3-state Potts model on the diamond lattice, with J₁, J₂, J₄ and J₅

The infinite diamond lattice has sites (0,0,0), (1,1,1), repeated with periods (2,2,0), (2,0,2) and (0,2,2), with metric R² = x² + y² + z². Each site has one of 3 colours s, and H = Σ J δ(sᵢ, sⱼ), counting each pair once, with couplings labelled by symmetry class.

class | R² | example | pairs per site
1 | 3 | (0,0,0) to (1,1,1) | 2
2 | 8 | (0,0,0) to (2,2,0) | 6
4 | 16 | (0,0,0) to (4,0,0) | 3
5 | 19 | (0,0,0) to (3,3,1) | 6

Bound the ground-state energy per site, E₀, for (J₁, J₂, J₄, J₅) = (−4, 1, 1, −1), (8, −2, 2, −1), (4, −3, 1, −1), (3, 1, −1, 1) and (12, 8, 2, −5).

With spatial averages P = ⟨δ(sᵢ, sⱼ)⟩, the energy per site is E = 2J₁P₁ + 6J₂P₂ + 3J₄P₄ + 6J₅P₅. An inequality that holds in every state of a small cluster can be averaged over all the cluster's symmetry images. That makes it a linear constraint on these moments in any configuration, periodic or not. Below, a, b, c, … are the values on a cluster's sites, in order, and brackets give the classes of their pairs. Each step adds a constraint that the last optimum violates, and minimizes E again. The steps were picked from a wider search, with the final certificate known.

For (−4, 1, 1, −1), E = −8P₁ + 6P₂ + 3P₄ − 6P₅. Term by term, E ≥ −14 at the moments (P₁, P₂, P₄, P₅) = (1, 0, 0, 1).
On the triangle a (0,0,0), b (2,2,0), c (1,1,1) [ac, bc in class 1; ab in 2], weights 1, 1, −1 give ⟨Σ N²⟩ = 3 − 4P₁ + 2P₂ ≥ 1, or L₁ = 1 − 2P₁ + P₂ ≥ 0. Here N is the total weight of the sites of one colour, and 3 integers with a given sum have the least Σ N² when as equal as possible. It was −1 at the last optimum; now linear programming gives E ≥ −10 at (1/2, 0, 0, 1).
On the triangle a (2,−2,0), b (0,0,0), c (3,1,3) [ab in 2; ac, bc in 5], weights 1, 1, −1 give ⟨Σ N²⟩ = 3 + 2P₂ − 4P₅ ≥ 1, or L₂ = 1 + P₂ − 2P₅ ≥ 0. It was −1; now E ≥ −8 at (1, 1, 0, 1).
On (0,0,0), (4,0,0), (2,2,0) [ac, bc in 2; ab in 4], weights 1, 1, −1 give ⟨Σ N²⟩ = 3 − 4P₂ + 2P₄ ≥ 1, or L₃ = 1 − 2P₂ + P₄ ≥ 0. It was −1; now E ≥ −15/2 at (3/4, 1/2, 0, 3/4).
The certificate is E + 15/2 = 4L₁ + 3L₂ + (1/2)L₃ + (5/2)P₄, in which no term is negative. From above, a search of periodic cells suggests colour 1 where x + y − z ≡ 0, 1 mod 8; otherwise colour 2 (4-site cell). Per cell 6 of 8, 12 of 24, 0 of 12 and 18 of 24 pairs are alike, which matches the optimum, so E₀ = −15/2.
Relative to the ordering energy (a uniformly random configuration’s energy minus this one’s), −5/3 + 15/2 = 35/6, the gap went 111%, 43%, 8.6%, 0, and dropping one constraint reopens it to 60% (L₁), 43% (L₂) or 8.6% (L₃). For general couplings the multipliers are −J₁ on L₁, −3J₅ on L₂, (−J₁ − 6J₂ − 3J₅)/2 on L₃ and (J₁ + 6J₂ + 6J₄ + 3J₅)/2 on P₄. Varying J₄ alone, the proof holds for J₄ ≥ 1/6. Below 1/6 the structure is beaten by colour 1 everywhere, with moments (1, 1, 1, 1).

For (8, −2, 2, −1), E = 16P₁ − 12P₂ + 6P₄ − 6P₅. With L₁ to L₃, E ≥ −12 at (0, 1, 1, 1).
On (0,0,0), (1,1,1), (3,3,1) [ab in 1; bc in 2; ac in 5], weights 1, 1, −1 give ⟨Σ N²⟩ = 3 + 2P₁ − 2P₂ − 2P₅ ≥ 1, or L₄ = 1 + P₁ − P₂ − P₅ ≥ 0. It was −1; now E ≥ −9 at (0, 1/2, 0, 1/2).
The certificate is E + 9 = 3L₃ + 6L₄ + 10P₁ + 3P₄. Take colour 1 where x + y − z ≡ 0, 5 mod 6; colour 2 for 1, 2; otherwise colour 3 (6-site cell). Per cell 0 of 12, 18 of 36, 0 of 18 and 18 of 36 pairs are alike, which matches the optimum, so E₀ = −9.
Relative to the ordering energy, 4/3 + 9 = 31/3, the gap went 29%, 0, and dropping one constraint reopens it to 29% (L₃) or 29% (L₄). The simpler choice of colour 1 where x ≡ 0 mod 2; otherwise colour 2 (2-site cell) has moments (0, 1, 1, 0), so the certificate's nonzero term is P₄ = 1, and it lies 3·1 = 3 above the lower bound.

For (4, −3, 1, −1), E = 8P₁ − 18P₂ + 3P₄ − 6P₅. With L₁ to L₄, E ≥ −15 at (0, 1, 1, 0).
The certificate is E + 15 = 3L₃ + 6L₄ + 2P₁ + 6(1 − P₂). Take colour 1 where x ≡ 0 mod 2; otherwise colour 2 (2-site cell). Per cell 0 of 4, 12 of 12, 6 of 6 and 0 of 12 pairs are alike, which matches the optimum, so E₀ = −15.
Relative to the ordering energy, −13/3 + 15 = 32/3, dropping one constraint reopens the gap to 28% (L₃) or 56% (L₄). As P₅ = −L₄ + P₁ + (1 − P₂), and P₅ ≥ 0 always, any configuration within ε of E₀ has 0 ≤ P₅ ≤ (1/2)ε.

For (3, 1, −1, 1), E = 6P₁ + 6P₂ − 3P₄ + 6P₅. With L₁ to L₄, E ≥ −3 at (0, 0, 1, 0).
On the tetrahedron a (0,0,0), b (−2,2,0), c (−2,0,2), d (1,3,3) [ab, ac, bc in 2; ad, bd, cd in 5], unit weights give ⟨Σ N²⟩ = 4 + 6P₂ + 6P₅ ≥ 4+1+1, or L₅ = −1 + 3P₂ + 3P₅ ≥ 0. It was −1; now E ≥ −1 at (0, 0, 1, 1/3).
On the parallelogram a (0,0,0), b (2,2,0), c (−1,−1,1), d (1,1,1) [ac, ad, bd in 1; ab, cd in 2; bc in 5], unit weights give ⟨Σ N²⟩ = 4 + 6P₁ + 4P₂ + 2P₅ ≥ 4+1+1, or L₆ = −1 + 3P₁ + 2P₂ + P₅ ≥ 0. It was −2/3; now E ≥ −1/3 at (1/9, 1/3, 1, 0).
On the tetrahedron a (3,1,−1), b (4,0,0), c (0,0,0), d (0,4,0) [ab in 1; bc, cd in 4; da in 5], one of a = b, b = c, c = d, d ≠ a must fail. Their failure rates obey (1 − P₁) + 2(1 − P₄) + (P₅) ≥ 1, or L₇ = 2 − P₁ − 2P₄ + P₅ ≥ 0. It was −1/9; now E ≥ −1/6 at (1/9, 1/3, 17/18, 0).
On a (1,−1,−1), b (3,1,−1), c (0,0,0), d (4,0,0), e (2,2,0), f (3,−1,1), g (1,1,1), k (2,0,2), l (0,2,2), with [ab] for δ(a, b), add these lines, whose means follow the arrows:
  5[cg] + [ac] + [bd] + [be] + [df] + [eg] + [fk] + [gk] + [gl] → 13P₁
  [ab] + [af] + [ag] + [bf] + [bg] + [ce] + [ck] + [cl] + [ek] + [el] + [fg] + [kl] → 12P₂
  −6[cd] → −6P₄
  [al] + [bl] + [fl] → 3P₅
  [ae] + [ak] + [bk] + [ef] − 4[dg] → 0, in a further class 3, with R² = 11
Over 3⁹ states the least sum is 1, so L₈ = −1 + 13P₁ + 12P₂ − 6P₄ + 3P₅ ≥ 0. It was −11/9; now E ≥ 13/32 at (3/16, 1/3, 29/32, 0).
On a (2,0,−2), b (1,−1,−1), c (2,−2,0), d (0,0,0), e (4,0,0), f (2,2,0), g (1,−3,1), k (−1,−1,1), l (3,−1,1), m (1,1,1), o (2,0,2), p (1,−1,3), add:
  3([ab] + [cg] + [dk] + [el] + [fm] + [op]) + [bc] + [bd] + [cl] + [dm] + [lo] + [mo] → 24P₁
  [ac] + [ad] + [ae] + [af] + [bg] + [bk] + [ce] + [df] + [ef] + [eo] + [fo] + [gk] + [gl] + [gp] + [km] + [kp] + [lp] + [mp] → 18P₂
  −([ao] + [bp] + [cf] + [de] + [gm] + [kl]) → −6P₄
  5([ag] + [ak] + [eg] + [ep] + [fk] + [fp]) → 30P₅
Over 3¹² states the least sum is 6, so L₉ = −1 + 4P₁ + 3P₂ − P₄ + 5P₅ ≥ 0. It was −5/32; now E ≥ 7/13 at (11/52, 47/156, 71/78, 5/156).
On a cluster of 10 sites, optimized weights (not listed), checked on all 3¹⁰ states, give L₁₀ = −4 + 23P₁ + 30P₂ − 14P₄ + 37P₅ ≥ 0. It was −43/26; now E ≥ 53/80 at (7/80, 7/15, 47/48, 11/240).
On a (0,−2,−2), b (2,0,−2), c (1,−1,−1), d (3,1,−1), e (2,−2,0), f (0,0,0), g (4,0,0), k (2,2,0), l (3,−1,1), m (1,1,1), o (2,0,2), p (0,2,2), add:
  4([bc] + [bd] + [ce] + [cf] + [dg] + [dk] + [el] + [fm] + [gl] + [km] + [lo] + [mo]) + 2([ac] + [mp]) → 52P₁
  4([cd] + [cl] + [cm] + [dl] + [dm] + [lm]) + 2([ab] + [ae] + [af] + [fp] + [kp] + [op]) + [be] + [bf] + [ef] + [fk] + [fo] + [ko] → 42P₂
  −8([bo] + [ek] + [fg]) → −24P₄
  6([am] + [cp]) + 4([ad] + [al] + [dp] + [lp]) → 28P₅
Over 3¹² states the least sum is 2, so L₁₁ = −1 + 26P₁ + 21P₂ − 12P₄ + 14P₅ ≥ 0. It was −1/30; now E ≥ 469/704 at (63/704, 11/24, 681/704, 3/64).
The certificate is E − 469/704 = (15/704)L₈ + (23/176)L₉ + (71/704)L₁₀ + (39/352)L₁₁. Take colour 1 at (0,0,0), (1,1,1); colour 2 at (3,3,1), (3,1,3), (1,3,3); otherwise colour 3, with periods (4,0,0), (0,4,0), (0,0,4) (8-site cell). Per cell 1 of 16, 24 of 48, 24 of 24 and 3 of 48 pairs are alike, and the moments are (1/16, 1/2, 1, 1/16), so 469/704 ≤ E₀ ≤ 3/4. The gap, (23/176)·(1/16) + (71/704)·(3/4) = 59/704, comes from L₉ = 1/16 and L₁₀ = 3/4. The search did not close it.
Relative to the ordering energy, 5 − 3/4 = 17/4, the gap went 88%, 41%, 25%, 22%, 8.1%, 5.0%, 2.1%, 2.0%, and dropping one constraint widens it to 2.2% (L₈), 2.7% (L₉), 5.0% (L₁₀) or 2.1% (L₁₁). The simpler choice of colour 1 where x ≡ 0 mod 2; otherwise colour 2 (2-site cell) has moments (0, 1, 1, 0), so the certificate's nonzero terms are L₈ = 5, L₉ = 1, L₁₀ = 12 and L₁₁ = 8, and it lies (15/704)·5 + (23/176)·1 + (71/704)·12 + (39/352)·8 = 1643/704 above the lower bound.

For (12, 8, 2, −5), E = 24P₁ + 48P₂ + 6P₄ − 30P₅. With L₁ to L₁₁, E ≥ −11 at (1/6, 0, 0, 1/2).
On the tetrahedron a (0,0,0), b (2,2,0), c (1,1,1), d (2,0,2) [ac, bc, cd in 1; ab, ad, bd in 2], unit weights give ⟨Σ N²⟩ = 4 + 6P₁ + 6P₂ ≥ 4+1+1, or L₁₂ = −1 + 3P₁ + 3P₂ ≥ 0. It was −1/2; now E ≥ −7 at (1/3, 0, 0, 1/2).
On the sites of L₅, weights 1, 1, 1, −1 give ⟨Σ N²⟩ = 4 + 6P₂ − 6P₅ ≥ 1+1, or L₁₃ = 1 + 3P₂ − 3P₅ ≥ 0. It was −1/2; now E ≥ −4 at (0, 1/3, 0, 2/3).
On a (2,−2,0), b (0,0,0), c (4,0,0), d (2,2,0), e (3,−1,1), f (1,1,1), g (1,−1,3), k (3,1,3) [ae, bf, ce, df in 1; ab, ac, bd, cd, ef, eg, ek, fg, fk, gk in 2; af, ag, be, bg, cf, ck, de, dk in 3; ad, bc in 4; ak, bk, cg, dg in 5], weights 1, 1, 1, 1, 1, 1, −1, −1 give ⟨Σ N²⟩ = 8 + 8P₁ + 4P₂ + 4P₄ − 8P₅ ≥ 4+1+1, or L₁₄ = 1 + 4P₁ + 2P₂ + 2P₄ − 4P₅ ≥ 0. It was −1; now E ≥ −3 at (1/6, 1/6, 0, 1/2).
On the centred tetrahedron a (0,0,0), b (2,2,0), c (1,1,1), d (2,0,2), e (0,2,2) [ac, bc, cd, ce in 1; ab, ad, ae, bd, be, de in 2], unit weights give ⟨Σ N²⟩ = 5 + 8P₁ + 12P₂ ≥ 4+4+1, or L₁₅ = −1 + 2P₁ + 3P₂ ≥ 0. It was −1/6; now E ≥ −7/4 at (3/16, 5/24, 0, 13/24).
On a (2,−2,0), b (0,0,0), c (4,0,0), d (2,2,0), e (1,−1,3), f (3,1,3) [ab, ac, bd, cd, ef in 2; ae, be, cf, df in 3; ad, bc in 4; af, bf, ce, de in 5], weights 1, 1, 1, 1, −1, −1 give ⟨Σ N²⟩ = 6 + 10P₂ + 4P₄ − 8P₅ − 8P₃ ≥ 1+1, or 2 + 5P₂ + 2P₄ − 4P₅ − 4P₃ ≥ 0. On a (0,2,−2), b (−2,−2,0), c (2,−2,0), d (0,0,0), e (−2,0,2), f (2,0,2), g (0,2,2) [ad, bd, be, cd, cf, de, df, dg, eg, fg in 2; ag, bc, ef in 4; ab, ac, ae, af, bf, bg, ce, cg in a further class 6, with R² = 24], unit weights give ⟨Σ N²⟩ = 7 + 20P₂ + 6P₄ + 16P₆ ≥ 9+4+4, or −5 + 10P₂ + 3P₄ + 8P₆ ≥ 0. On a (4,2,−2), b (1,−1,−1), c (2,−2,0), d (0,0,0), e (3,−1,1), f (1,1,1), g (2,0,2) [bc, bd, ce, df, eg, fg in 1; be, bf, cd, cg, dg, ef in 2; bg, cf, de in 3; ab, ae, af in 5; ac, ad, ag in 6], weights −1, 1, 1, 1, 1, 1, 1 give ⟨Σ N²⟩ = 7 + 12P₁ + 12P₂ − 6P₅ + 6P₃ − 6P₆ ≥ 4+4+1, or −1 + 6P₁ + 6P₂ − 3P₅ + 3P₃ − 3P₆ ≥ 0. Adding these three with weights 6, 3 and 8 cancels P₃ and P₆ and leaves L₁₆ = −11 + 48P₁ + 108P₂ + 21P₄ − 48P₅ ≥ 0. It was −11/2; now E ≥ −31/24 at (7/96, 41/144, 11/36, 89/144).
On a cluster of 12 sites, optimized weights (not listed), checked on all 3¹² states, give L₁₇ = 4 + 96P₁ + 142P₂ + 15P₄ − 92P₅ ≥ 0. It was −61/72; now E ≥ −475/413 at (215/2478, 703/2478, 49/177, 1529/2478).
The certificate is E + 475/413 = (918/413)L₁₃ + (18/413)L₁₄ + (67/413)L₁₆ + (69/413)L₁₇. Take colour 1 where z ≡ 0 mod 3; colour 2 for 2; otherwise colour 3 (6-site cell). Per cell 0 of 12, 12 of 36, 12 of 18 and 24 of 36 pairs are alike, and the moments are (0, 1/3, 2/3, 2/3), so −475/413 ≤ E₀ ≤ 0. The gap, (18/413)·(1/3) + (67/413)·7 = 475/413, comes from L₁₄ = 1/3 and L₁₆ = 7. The search did not close it.
Relative to the ordering energy, 16, the gap went 69%, 44%, 25%, 19%, 11%, 8.1%, 7.2%, and dropping one constraint widens it to 8.9% (L₁₃), 7.3% (L₁₄), 11% (L₁₆) or 8.1% (L₁₇). The simpler choice of colour 1 where x + y − z ≡ 0, 1 mod 8; otherwise colour 2 (4-site cell) has moments (3/4, 1/2, 0, 3/4), so the certificate's nonzero terms are L₁₃ = 1/4, L₁₄ = 2, L₁₆ = 43 and L₁₇ = 78, and it lies (918/413)·(1/4) + (18/413)·2 + (67/413)·43 + (69/413)·78 = 17057/826 above the lower bound.

The searches whose results were kept took 2 s.